Metropolis dynamics of the ferromagnetic Ising chain in a field

Each site of an infinite chain has a spin + or −. A configuration's weight has a factor 9 for each pair of equal neighbours and 3/2 for each + spin. Each site flips at the rate min(1, new weight/old weight). Bound the generator's gap Δ in equilibrium.

All bounds are rounded outwards (lower ones down, upper ones up). The percentage width comes from the printed bounds.

Minus the generator is H = Σhᵢ, where hᵢ flips site i (the dot), and is a projector times the sum g of its two rates:
context | + → − | − → + | g
+·+ | 2/243 | 1 | 245/243
+·− −·+ | 2/3 | 1 | 5/3
−·− | 1 | 1/54 | 55/54

Path coupling gives Δ ≥ κ if a one-site difference between two copies always heals faster, by κ, than it spreads. It spreads to a neighbour at the difference of that neighbour's two flip rates. The worst contexts, one for each net rate:
context | healing rate | spreading rates at offsets −1,1 | net
+−·−− | 55/54 | 0, 53/54 | 1/27
++·−− | 5/3 | 160/243, 53/54 | 13/486
++·+− | 245/243 | 160/243, 1/3 | 4/243
++·++ | 245/243 | 160/243, 160/243 | −25/81
−−·−− | 55/54 | 53/54, 53/54 | −17/18
So it fails.

On 2 free sites (in parentheses) between fixed ones, the nonzero blocks of H are
+(++,+−,−+,−−)+: [[4,−2,−2,0], [−243,405,0,−162], [−243,0,405,−162], [0,−243,−243,486]]/243, characteristic polynomial x(3x − 5)(729x² − 2685x + 1490), eigenvalues 0, 0.681, 5/3, 3.00
+(++,+−,−+,−−)− (and 1 more with this spectrum): [[328,−324,−4,0], [−486,810,0,−324], [−486,0,972,−486], [0,−486,−9,495]]/486, eigenvalues 0, 0.862, 1.99, 2.51
−(++,+−,−+,−−)−: [[72,−36,−36,0], [−54,108,0,−54], [−54,0,108,−54], [0,−1,−1,2]]/54, characteristic polynomial x(x − 2)(81x² − 273x + 115), eigenvalues 0, (91 − √4141)/54, 2, (91 + √4141)/54

On 3 free sites, the slowest blocks of H are
+(+++,++−,+−+,+−−,−++,−+−,−−+,−−−)+: [[12,−4,−4,0,−4,0,0,0], [−486,814,0,−324,0,−4,0,0], [−486,0,1134,−324,0,0,−324,0], [0,−486,−486,1296,0,0,0,−324], [−486,0,0,0,814,−4,−324,0], [0,−486,0,0,−486,1458,0,−486], [0,0,−486,0,−486,0,1296,−324], [0,0,0,−486,0,−9,−486,981]]/486, eigenvalues 0, 0.509, 1.22, 1.77, 2.18, …
−(+++,++−,+−+,+−−,−++,−+−,−−+,−−−)−: [[652,−324,−4,0,−324,0,0,0], [−486,1134,0,−324,0,−324,0,0], [−486,0,1458,−486,0,0,−486,0], [0,−486,−9,981,0,0,0,−486], [−486,0,0,0,1134,−324,−324,0], [0,−486,0,0,−486,1458,0,−486], [0,0,−9,0,−486,0,981,−486], [0,0,0,−9,0,−9,−9,27]]/486, eigenvalues 0, 0.280, 1.34, 1.78, 2.44, …

The transfer matrix on +, − is [[27,2], [3,18]]/2. From 2x² − 45x + 240 = 0 its top eigenvalue is (45 + √105)/4, with left vector (1, 0.2078) and right (1, 0.3117). Unrounded, these give P(++) = 0.918, P(+−) = 0.0212, P(−+) = 0.0212, P(−−) = 0.0396.

Upper bounds. A test function Σₓe^(ikx)uₓ gives Δ ≤ f/S, its Dirichlet form over its variance, per site. Below, [w] is 1 where the string w occurs and 0 elsewhere. For u = spin at k = 0, f sums probability × rate × |change|² over one direction of each move that contributes: +(−→+) 0.0212 × 1 × 4; −(−→+)+ 0.0138 × 1 × 4; −(−→+)− 0.0258 × 1/54 × 4. S is the Fourier sum of the covariances at all distances, and both come from unrounded values. The best few distinct bounds from each length of string, with k the best multiple of π/2 or π/3 for each u:
u | mean | covariance at distance 0, 1, … | k | S | f | Δ ≤
spin | 0.878 | 0.229, 0.144, 0.0904 | 0 | 1.00 | 0.142 | 0.142
[++] | 0.918 | 0.0753, 0.0546, 0.0343 | 0 | 0.370 | 0.0572 | 0.155
[−−] | 0.0396 | 0.0381, 0.0243, 0.0153 | 0 | 0.169 | 0.0295 | 0.175
[+++] | 0.897 | 0.0922, 0.0719, 0.0522 | 0 | 0.517 | 0.0918 | 0.178
[−−−] | 0.0258 | 0.0252, 0.0162, 0.0103 | 0 | 0.1130 | 0.02076 | 0.184
[−−−−] | 0.0168 | 0.0166, 0.0107, 0.00686, 0.00437 | 0 | 0.0752 | 0.0147 | 0.196
Optimizing u on 2, 3, 4, 7, 9 sites (2, 4, 8, 64, 256 parameters, 0.7 s) gives Δ ≤ 0.142, 0.136, 0.133, 0.127, 0.126 at k = 0.

Lower bounds. Let εₘ be the least nonzero level of m consecutive terms with the worst fixed boundary. Terms more than 1 apart commute, so their products are ≥ 0, and ‖h‖ ≤ 5/3. Squaring the block and adding its translates, as Knabe did, then gives Δ ≥ (mεₘ − 5/3)/(m − 1), which no length below makes positive. More flexibly, a semidefinite program makes Σᵢⱼhᵢhⱼ/(m − |i − j|) − γΣhᵢ/m + Y⊗1 − 1⊗Y ≥ 0 on the block, where Y acts on the excited states of m − 1 terms, within each class of strings that they connect. Over all translates Y cancels and only distant products are missing, so H² ≥ γH and Δ ≥ γ.
m | largest matrix | εₘ ≥ | that boundary | unknowns in Y | γ | seconds
2 | 4 | 0.4935 | −…− | 4 | fails (≈ −0.040) | 0.01
3 | 8 | 0.2796 | −…− | 24 | fails (≈ −0.0039) | 0.01
4 | 16 | 0.1801 | −…− | 112 | 0.0202 | 0.04
5 | 32 | 0.1292 | −…− | 480 | 0.0387 | 0.2
6 | 64 | 0.1016 | −…− | 1984 | 0.0539 | 3
7 | 128 | 0.0862 | −…− | 8064 | 0.0672 | 85
8 | 256 | 0.0778 | −…− | – | not run | 0.1

What mattered at m = 6. Each version of that inequality is limited by a worst block state (uncertified), whose products at distance 0, 1, … add up to about the best γ, in units of its energy. With Y = 0 it has 6, 17, 27, 27, 17, 6% of its energy on successive terms, whereas Y forces equal shares.
version | % of its energy in the leading contexts | products by distance | γ
Y = 0 | −·−: 36.0, +·−: 31.5, −·+: 31.5, +·+: 1.0 | 1.427, −1.597, 0.011, 0.004, 0.001, 0.0001 | none
no products beyond distance 1 | −·−: 47, +·−: 26, −·+: 26, +·+: 1 | 1.359, −1.397 | none
full | +·−: 35, −·+: 35, −·−: 28, +·+: 2 | 1.4705, −1.4677, 0.0206, 0.0143, 0.0100, 0.0062 | 0.0539

So 0.0672 ≤ Δ ≤ 0.126, a width of 47% of the upper bound.